Entropy of the hard-core lattice gas on the kagome lattice

The infinite kagome lattice has sites A, B and C in each cell (x,y). The bonds are A–B, A–B(−1,0), A–C, A–C(0,−1), B–C, B–C(1,−1) and their translates, where a bare letter means cell 0. Each site holds n = 0 or 1 particles. The Boltzmann weight has a factor (1 − nᵢnⱼ) for each bond. Z sums these weights on a box of N sites with free boundaries. Bound p = lim (ln Z)/N, the entropy per site.

Bounds are rounded outwards (lower ones down, upper ones up). Gaps and percentages come from the printed numbers.

Give the states 0, 1 independent probabilities (1, 0) on A and B; (1/2, 1/2) on C, which breaks no exclusion. No state has an entropy above p, so p ≥ 0.2310.

Order the sites by y, then x, then letter, and write the weight as a product of one factor W per site, which depends on that site and on a few earlier ones, its shield. Summing over the last site turns its W into a number R(shield), and so on backwards, so each site multiplies Z by between min R and max R. Moving a positive factor from some sites in one W to their translates in another leaves p unchanged, and can make R more even. Each site is numbered 0, and its shield 1, 2, … is the first k of its list.
A: B(−1,0), C(0,−1), C(1,−1), C(−1,0), C(2,−1), C(−2,0), C(3,−1), C(−3,0), C(4,−1), C(−4,0)
B: A, C(1,−1), C(2,−1), C(−1,0), C(3,−1), C(−2,0), C(4,−1), C(−3,0), C(5,−1), C(−4,0)
C: B, A, C(−1,0), C(2,−1), C(−2,0), C(1,−1), C(3,−1), C(−3,0), C(4,−1), C(−4,0)
States that break an exclusion within the shield cannot occur, and are left out.

With nothing moved, only the sites that interact with site 0 matter.
A: With the exclusion already obeyed on 1–2, W = (1 − n₀n₁)(1 − n₀n₂), so R(00) = 2, R(01) = R(10) = 1.
B: W = (1 − n₀n₁)(1 − n₀n₂), so R(00) = 2, R(01) = R(10) = R(11) = 1.
C: With the exclusion already obeyed on 1–2, W = (1 − n₀n₁)(1 − n₀n₂), so R(00) = 2, R(01) = R(10) = 1.
Hence 1 × 1 × 1 ≤ e^(3p) ≤ 2 × 2 × 2, and 0.000 ≤ p ≤ 0.694.

At k = 2, move factors from 1 of A to 0 of B; 2 of A to 0 of C; 1 of B to 0 of A; 2 of B to 0 of C; 2 of C to 0 of A and 1 of C to 0 of B.
A: With the exclusion already obeyed on 1–2, W = (1 − n₀n₁)(1 − n₀n₂) · (17/11)^(−n₀ + n₁ + n₂) · (16/19)^n₀, so R(00) = 1 + 176/323 = 499/323, R(01) = R(10) = 17/11.
B: W = (1 − n₀n₁)(1 − n₀n₂) · (11/17)^(2n₀) · (19/16)^(n₁ + n₂), so R(00) = 1 + 121/289 = 410/289, R(01) = R(10) = 19/16, R(11) = 361/256.
C: With the exclusion already obeyed on 1–2, W = (1 − n₀n₁)(1 − n₀n₂) · (11/17)^(n₀ − n₁ − n₂) · (16/19)^n₀, so R(00) = 1 + 176/323 = 499/323, R(01) = R(10) = 17/11.
Hence 499/323 × 19/16 × 499/323 ≤ e^(3p) ≤ 17/11 × 410/289 × 17/11, and 0.347 ≤ p ≤ 0.407.

At k = 3, move factors from 1 of A to 0 of B; 2 of A to 0 of C; 1 of B to 0 of A; 2 of B to 0 of C; 2 of C to 0 of A; 1 of C to 0 of B and 1,2 of B to 0,3 of A.
A: With the exclusion already obeyed on 1–2, W = (1 − n₀n₁)(1 − n₀n₂) · (52/31)^n₁ · (37/25)^(−n₀ + n₂) · (42/59)^(n₀ − n₀n₃), so R(000) = 1 + 0.481 = 1.481, R(001) = 1 + 0.676 = 1.676, R(010) = R(011) = 1.480, R(100) = R(101) = 1.677.
B: W = (1 − n₀n₁)(1 − n₀n₂) · (31/52)^n₀ · (59/42)^(n₁ − n₁n₂ + n₂) · (25/37)^n₀, so R(000) = R(001) = 1 + 0.403 = 1.403, and otherwise R = 1.405.
C: With the exclusion already obeyed on 1–2, W = (1 − n₀n₁)(1 − n₀n₂) · (25/37)^(n₀ − n₁ − n₂) · (42/59)^n₀, so R(000) = R(001) = 1 + 0.481 = 1.481, and otherwise R = 1.480.
Hence, rounding outwards, 1.480 × 1.402 × 1.480 ≤ e^(3p) ≤ 1.678 × 1.405 × 1.481, and 0.373 ≤ p ≤ 0.417.

Next, arbitrary moved factors are optimized for each side separately, the lower one by a local search. The upper bound is then the Markov entropy decomposition, which replaces the entropy per site by that of a site given its shield. Gaps are relative to Δ ≈ 0.388, the midpoint of the best bounds.
k | shield states | p ≥ | p ≤ | gap/Δ | time
2 | 10 | 0.382 | 0.407 | 6.4% | 0.2 s
3 | 20 | 0.3864 | 0.3903 | 1.0% | 0.2 s
4 | 38 | 0.3869 | 0.3895 | 0.67% | 0.2 s
5 | 76 | 0.38728 | 0.38815 | 0.22% | 0.2 s
6 | 144 | 0.38773 | 0.38793 | 0.052% | 0.3 s
7 | 288 | 0.387763 | 0.387820 | 0.015% | 0.4 s
8 | 576 | 0.387793 | 0.387812 | 0.0049% | 1 s
9 | 1,152 | 0.3877970 | 0.3878020 | 0.0013% | 6 s
10 | 2,304 | 0.3877995 | 0.3878013 | 0.00046% | 29 s

Adding C(1,−1) for A, C(2,−1) for B and C(−1,0) for C at k = 3 divides the gap by 6.4, while adding C(−1,0) for A, C(−1,0) for B and C(2,−1) for C at k = 4 removes 33% of it. The Bethe approximation, 0.4012, lies 3.5% of Δ above the best upper bound. At k = 8, the upper bound is 0.694 with nothing moved, 0.4063 with one-site factors, 0.388067 with pairs, 0.387820 with triples and 0.387812 with four-site factors, as with all factors.

The local distribution that attains the k = 10 upper bound has, uncertified, ⟨nᵢ⟩ = 0.200, against 0.167 in the product state. With an added weight w^(nᵢ) for each site, w = 200/201 gives p ≤ 0.3868036 and w = 201/200 gives p ≤ 0.3888004. As p is convex in ln w, with slope ⟨nᵢ⟩, chords to p ≥ 0.3877995 prove 0.1996 ≤ ⟨nᵢ⟩ ≤ 0.2007, averaged over sites.